Anticommuting sets for the XYZ model on an infinite chain of period three

Each site has a spin ½ with Pauli matrices X, Y, Z, and a string is a product of these. H is the sum of h over all shifts of the site numbers by multiples of 3. Enclose the ground-state energy per cell, e₀, for
  (a) h = −X₁X₂ + 3X₂X₃ − 3X₃X₄ − Y₁Y₂ + Y₂Y₃ + Y₃Y₄ + Z₁Z₂ + 2Z₂Z₃ + Z₃Z₄
  (b) h = X₁X₂ + X₂X₃ + X₃X₄ + 2Y₁Y₂ + 2Y₂Y₃ + 2Y₃Y₄ + Z₁Z₂ + Z₂Z₃ + Z₃Z₄
  (c) h = X₁X₂ + X₂X₃ + X₃X₄ − 3Y₁Y₂ − 3Y₂Y₃ − 3Y₃Y₄ + Z₁Z₂ + Z₂Z₃ + Z₃Z₄

Bounds are rounded outwards (lower ones down, upper ones up). Percentages come from the rounded numbers as printed.

(a) Giving each term its own lowest eigenvalue, e₀ ≥ −14. After averaging the state over shifts, a string and its shifts have the same mean. These terms anticommute:
  X₁X₂ with Y₂Y₃, Z₂Z₃
  X₂X₃ with Y₁Y₂, Y₃Y₄, Z₁Z₂, Z₃Z₄
  X₃X₄ with Y₂Y₃, Z₂Z₃, Y₄Y₅, Z₄Z₅
  Y₁Y₂ with Z₂Z₃
  Y₂Y₃ with Z₁Z₂, Z₃Z₄
  Y₃Y₄ with Z₂Z₃, X₄X₅, Z₄Z₅
  Z₃Z₄ with X₄X₅, Y₄Y₅
A sum Σ aP of mutually anticommuting strings squares to Σ a², so it is at least −√(Σ a²). Splitting the terms into such groups,
  Z₁Z₂ + Y₂Y₃ ≥ −√(1 + 1) = −√2
  3X₂X₃ + Y₃Y₄ ≥ −√(9 + 1) = −√10
  2Z₂Z₃ − 3X₃X₄ ≥ −√(4 + 9) = −√13
  Z₃Z₄ − Y₄Y₅ ≥ −√(1 + 1) = −√2
  −X₁X₂ ≥ −1
and e₀ ≥ −1 − 2√2 − √10 − √13 ≥ −10.5963.

Putting a = ⟨P⟩ gives Σ⟨P⟩² ≤ 1 on any such set. These inequalities can be added with weights, even where the sets overlap. The weighted sets
  1 × {X₂X₃, Z₁Z₂}
  1 × {X₂X₃, Y₁Y₂}
  2 × {X₃X₄, Z₂Z₃}
  1 × {X₃X₄, Y₂Y₃}
  1 × {X₂X₃, Z₃Z₄}
  1 × {Y₃Y₄, X₄X₅}
add up to ⟨X₁X₂⟩² + 3⟨X₂X₃⟩² + 3⟨X₃X₄⟩² + ⟨Y₁Y₂⟩² + ⟨Y₂Y₃⟩² + ⟨Y₃Y₄⟩² + ⟨Z₁Z₂⟩² + 2⟨Z₂Z₃⟩² + ⟨Z₃Z₄⟩² ≤ 7. By Cauchy–Schwarz, with each squared coupling divided by its coefficient in that sum,
  ⟨h⟩² ≤ 7·(1 + 9/3 + 9/3 + 1 + 1 + 1 + 1 + 4/2 + 1) = 98,
so e₀ ≥ −7√2 ≥ −9.8995.

For an upper bound, start from the uniform mixture with X₁X₂ = X₃X₄ = 1, X₂X₃ = −1, repeated every three sites. With c = cos θ and s = sin θ, U = exp(iθG/2) has U†PU = cP + i·sPG if P anticommutes with G. Apply U, with all its repeats, in turn for
  G = X₁Y₂Z₃, c₁ = 4/5, s₁ = −3/5
  G = Z₁Y₂X₃, c₂ = 24/25, s₂ = 7/25
Only products of the fixed strings have nonzero means in the starting state, so ⟨X₁X₂⟩ = c₁ = 4/5, ⟨X₂X₃⟩ = −c₂ = −24/25, ⟨X₃X₄⟩ = c₁c₂ = 96/125, ⟨Y₁Y₂⟩ = c₁s₂ = 28/125, ⟨Y₂Y₃⟩ = s₁c₂ = −72/125, ⟨Y₃Y₄⟩ = ⟨Z₃Z₄⟩ = 0, ⟨Z₁Z₂⟩ = −s₂ = −7/25, ⟨Z₂Z₃⟩ = s₁ = −3/5. This gives ⟨h⟩ = −4/5 + 3·(−24/25) − 3·(96/125) − 28/125 − 72/125 − 7/25 + 2·(−3/5) = −8.264.

Hence −9.8995 ≤ e₀ ≤ −8.264, a gap of 20% of the trial energy's depth below the spectrum's mean (at 0). A ring of 12 sites gives −8.349 (uncertified).

(b) Term by term, e₀ ≥ −12. Grouping the terms,
  2Y₁Y₂ + X₂X₃ ≥ −√(4 + 1) = −√5
  Z₂Z₃ + X₃X₄ ≥ −√(1 + 1) = −√2
  2Y₂Y₃ + Z₃Z₄ ≥ −√(4 + 1) = −√5
  2Y₃Y₄ + Z₄Z₅ ≥ −√(4 + 1) = −√5
  X₁X₂ ≥ −1
and e₀ ≥ −1 − √2 − 3√5 ≥ −9.1225.

The weighted sets
  1 × {X₂X₃, Y₁Y₂}
  1 × {Y₁Y₂, Z₂Z₃}
  1 × {X₃X₄, Y₂Y₃}
  1 × {Y₂Y₃, Z₃Z₄}
  1 × {Y₃Y₄, X₄X₅}
  1 × {Y₃Y₄, Z₄Z₅}
add up to ⟨X₁X₂⟩² + ⟨X₂X₃⟩² + ⟨X₃X₄⟩² + 2⟨Y₁Y₂⟩² + 2⟨Y₂Y₃⟩² + 2⟨Y₃Y₄⟩² + ⟨Z₁Z₂⟩² + ⟨Z₂Z₃⟩² + ⟨Z₃Z₄⟩² ≤ 6. By Cauchy–Schwarz,
  ⟨h⟩² ≤ 6·(1 + 1 + 1 + 4/2 + 4/2 + 4/2 + 1 + 1 + 1) = 72,
so e₀ ≥ −6√2 ≥ −8.4853.

For an upper bound, start from the uniform mixture with Y₁Y₂ = Y₂Y₃ = Y₃Y₄ = −1, repeated every three sites. Apply U, with all its repeats, in turn for
  G = Y₃X₄Z₅, c₁ = 15/17, s₁ = −8/17
  G = Y₁Z₂X₃, c₂ = 12/13, s₂ = 5/13
  G = X₃Z₄Y₅, c₃ = 24/25, s₃ = 7/25
Then ⟨X₁X₂⟩ = s₁ = −8/17, ⟨X₂X₃⟩ = −s₂c₃ = −24/65, ⟨X₃X₄⟩ = −c₂s₃ = −84/325, ⟨Y₁Y₂⟩ = −c₂c₃ = −288/325, ⟨Y₂Y₃⟩ = −c₁c₃ = −72/85, ⟨Y₃Y₄⟩ = −c₁c₂ = −180/221, ⟨Z₁Z₂⟩ = s₁c₂c₃ = −2304/5525, ⟨Z₂Z₃⟩ = −c₁s₂c₃² = −1728/5525, ⟨Z₃Z₄⟩ = −c₁c₂²s₃ = −3024/14365. This gives ⟨h⟩ = −8/17 − 24/65 − 84/325 + 2·(−288/325) + 2·(−72/85) + 2·(−180/221) − 2304/5525 − 1728/5525 − 3024/14365 ≤ −7.1339.

Hence −8.4853 ≤ e₀ ≤ −7.1339, a gap of 19% of the trial energy's depth below the spectrum's mean (at 0). A ring of 12 sites gives −7.460.

(c) Term by term, e₀ ≥ −15. Grouping the terms,
  −3Y₁Y₂ + X₂X₃ ≥ −√(9 + 1) = −√10
  Z₂Z₃ + X₃X₄ ≥ −√(1 + 1) = −√2
  −3Y₂Y₃ + Z₃Z₄ ≥ −√(9 + 1) = −√10
  −3Y₃Y₄ + Z₄Z₅ ≥ −√(9 + 1) = −√10
  X₁X₂ ≥ −1
and e₀ ≥ −1 − √2 − 3√10 ≥ −11.9011.

The weighted sets
  1 × {X₂X₃, Y₁Y₂}
  1 × {Y₁Y₂, Z₂Z₃}
  1 × {X₃X₄, Y₂Y₃}
  1 × {Y₂Y₃, Z₃Z₄}
  1 × {Y₃Y₄, X₄X₅}
  1 × {Y₃Y₄, Z₄Z₅}
add up to ⟨X₁X₂⟩² + ⟨X₂X₃⟩² + ⟨X₃X₄⟩² + 2⟨Y₁Y₂⟩² + 2⟨Y₂Y₃⟩² + 2⟨Y₃Y₄⟩² + ⟨Z₁Z₂⟩² + ⟨Z₂Z₃⟩² + ⟨Z₃Z₄⟩² ≤ 6. By Cauchy–Schwarz,
  ⟨h⟩² ≤ 6·(1 + 1 + 1 + 9/2 + 9/2 + 9/2 + 1 + 1 + 1) = 117,
so e₀ ≥ −3√13 ≥ −10.8167.

For an upper bound, take the uniform mixture with Y₁Y₂ = Y₂Y₃ = Y₃Y₄ = 1, repeated every three sites. Only products of the fixed strings have nonzero means, so ⟨X₁X₂⟩ = ⟨X₂X₃⟩ = ⟨X₃X₄⟩ = ⟨Z₁Z₂⟩ = ⟨Z₂Z₃⟩ = ⟨Z₃Z₄⟩ = 0. This gives ⟨h⟩ = −3 − 3 − 3 = −9.

Hence −10.8167 ≤ e₀ ≤ −9, a gap of 20% of the trial energy's depth below the spectrum's mean (at 0). A ring of 12 sites gives −9.000.